Contact forces on a line: energy bounds for AABBC with masses 1 : 1 : 1

Particles on a continuous line, at zero total momentum, have H = Σpᵢ²/2mᵢ − Σgᵢⱼ δ(xᵢ − xⱼ), with ħ = 1, masses m_A = 1, m_B = 1 and m_C = 1, and couplings g_AA = 1, g_AB = 3, g_AC = 2, g_BB = 0 and g_BC = 1. Like particles are bosons. Bound the bottom E of the spectrum of AABBC, and test its stability.

Bounds given as decimals are rounded outwards (lower ones down, upper ones up), and decimal values of ε down. Percentages come from the printed numbers.

Pairs. If the kinetic energy is shared out as Σaᵢⱼpᵢⱼ², with pᵢⱼ conjugate to xᵢ − xⱼ, each attractive pair contributes at least −g²/4a. With μ the reduced mass, the naive a = 1/(8μ) drops the pairs' overall motion, and Hall and Post's a = (mᵢ + mⱼ)/(2μΣm) does not. Their optimized version also mixes spectators' momenta into each pᵢⱼ (particles are numbered alphabetically). Percentages are gaps to the best upper bound, relative to its size.
The attractive pairs AA, AB, AC and BC get a = (1/4, 1/4, 1/4, 1/4) and E ≥ −1 + 4 × (−9) + 2 × (−4) + 2 × (−1) = −47 (145%), or a = (2/5, 2/5, 2/5, 2/5) and E ≥ −5/8 + 4 × (−45/8) + 2 × (−5/2) + 2 × (−5/8) = −235/8 (53%). With p₁₂ = (p₁ − p₂)/2, p₁₃ = (p₁ − p₃)/2 − (1/98)p₂ + (11/98)p₄ + (3/49)p₅, p₁₅ = (p₁ − p₅)/2 + (7/114)p₂ + (7/57)(p₃ + p₄) and p₃₅ = (p₃ − p₅)/2 + (4/63)(p₁ + p₂) + (1/42)p₄, the shares can be a = (0.2101, 0.5984, 0.4331, 0.2223), rounded down, and E ≥ −23.10 (21%).

Orderings. Cut space into the orderings of the particles, and split each contact's g into shares y and y′ for the two orderings that meet there. In one ordering, give the particles numbers u that step up by y from left to right. Completing the squares |∂ᵢΨ + 2mᵢuᵢΨ|², with Σmu shifted to 0, absorbs those shares and leaves the energy ε = −2[Σmu² − (Σmu)²/Σm], so E ≥ min ε. One choice is y = g/2. Another is Barta's, 2mᵢuᵢ = −∂ᵢ ln ψ for ψ = exp(−Σκᵢⱼ|xᵢ − xⱼ|) with κ = μg, and then ε is ψ's local energy. Mirror images are counted together.
Here κ = 1/2 (AA), 3/2 (AB), 1 (AC), 0 (BB) and 1/2 (BC).
ordering | ε for y = g/2 | 2mu from ψ | its ε
AABBC | −47/5 | −9/2, −7/2, 5/2, 5/2, 3 | −27
AABCB | −67/5 | −9/2, −7/2, 5/2, 2, 7/2 | −55/2
AACBB | −33/5 | −9/2, −7/2, 1, 7/2, 7/2 | −29
ABABC | −173/5 | −9/2, −1/2, −1/2, 5/2, 3 | −18
ABACB | −137/5 | −9/2, −1/2, −1/2, 2, 7/2 | −37/2
ABBAC | −19 | −9/2, −1/2, −1/2, 5/2, 3 | −18
ABBCA | −47/5 | −9/2, −1/2, −1/2, 1, 9/2 | −21
ABCAB | −113/5 | −9/2, −1/2, 0, 3/2, 7/2 | −35/2
ABCBA | −17 | −9/2, −1/2, 0, 1/2, 9/2 | −41/2
ACABB | −19 | −9/2, −1, −3/2, 7/2, 7/2 | −24
ACBAB | −25 | −9/2, −1, 1/2, 3/2, 7/2 | −18
BAABC | −103/5 | −7/2, −3/2, −1/2, 5/2, 3 | −15
BAACB | −15 | −7/2, −3/2, −1/2, 2, 7/2 | −31/2
BABAC | −197/5 | −7/2, −3/2, −1/2, 5/2, 3 | −15
BACAB | −29 | −7/2, −3/2, 0, 3/2, 7/2 | −29/2
BBAAC | −68/5 | −7/2, −7/2, 3/2, 5/2, 3 | −21
Halving is limited by BABAC, where u = (0, 3/2, 3, 9/2, 11/2) and E ≥ −2[247/4 − (29/2)²/5] = −197/5 (106%). Barta's choice is limited by AACBB, and gives E ≥ −29 (51%).

Best shares. Maximizing min ε, with y + y′ ≥ g at each contact, is a convex problem, whose solution is rounded here. The last column compares its multipliers with the orderings' probabilities in the best one-term trial state, each rounded so that they add up to 1.
ordering | y | ε | probability
AABBC | 0.5, 2.425, 0, 0.382 | −19.30 | 0.063 / 0.055
AABCB | 0.5, 2.323, 0.001, 0.618 | −19.31 | 0.057 / 0.047
AACBB | 0.5, 1.801, 0.999, 0 | −19.30 | 0.049 / 0.039
ABABC | 1.623, 0.575, 1.35, 0.285 | −19.30 | 0.075 / 0.076
ABACB | 1.541, 0.677, 1.059, 0.715 | −19.30 | 0.066 / 0.066
ABBAC | 1.863, 0, 1.65, 0.379 | −19.31 | 0.073 / 0.076
ABBCA | 1.987, 0, 0.707, 1.621 | −19.30 | 0.058 / 0.057
ABCAB | 1.695, 0.406, 0.941, 1.116 | −19.30 | 0.068 / 0.070
ABCBA | 1.884, 0.293, 0.293, 1.884 | −19.31 | 0.031 / 0.030
ACABB | 1.366, 0.199, 2.025, 0 | −19.29 | 0.060 / 0.052
ACBAB | 1.506, 0.594, 0.975, 1.013 | −19.31 | 0.065 / 0.066
BAABC | 1.377, 0.5, 1.644, 0.206 | −19.30 | 0.079 / 0.089
BAACB | 1.459, 0.5, 1.243, 0.794 | −19.30 | 0.069 / 0.077
BABAC | 1.137, 0.806, 1.356, 0.494 | −19.29 | 0.080 / 0.089
BACAB | 1.305, 0.757, 0.757, 1.305 | −19.30 | 0.036 / 0.041
BBAAC | 0, 2.194, 0.5, 0.634 | −19.30 | 0.071 / 0.070
So E ≥ −19.31, and with six decimals in y, E ≥ −19.30 (0.78%, 0.1 s).

Upper bounds. The state exp(−Σ c × gap between neighbours) is continuous if each rate c depends only on the two groups that the gap separates, and an ordering then has weight Π1/c, as does its mirror image.
Barta's ψ has c = 9/2 (A|ABBC), 7/2 (B|AABC), 3 (C|AABB), 8 (AA|BBC), 5 (AB|ABC), 11/2 (AC|ABB), 7 (BB|AAC) and 11/2 (BC|AAB), and the weighted mean of its ε gives E ≤ −18.92. Rates (4.3, 3.7, 3.2, 7.4, 5.3, 5.6, 6.7, 5.6) give −19.09, and a sum of six such terms gives −19.15 (6.3 s).

Result. The same method bounds the fragments, whose energies are the break-up thresholds. For the whole cluster, −19.30 ≤ E ≤ −19.15. The thresholds obey E(AABB) ≥ −12.66, E(AABC) ≥ −10.49, E(ABBC) ≥ −8.00 and E(ABC) + E(AB) ≥ −6.56, and the rest are no lower than the last, so AABBC is stable by at least 6.4.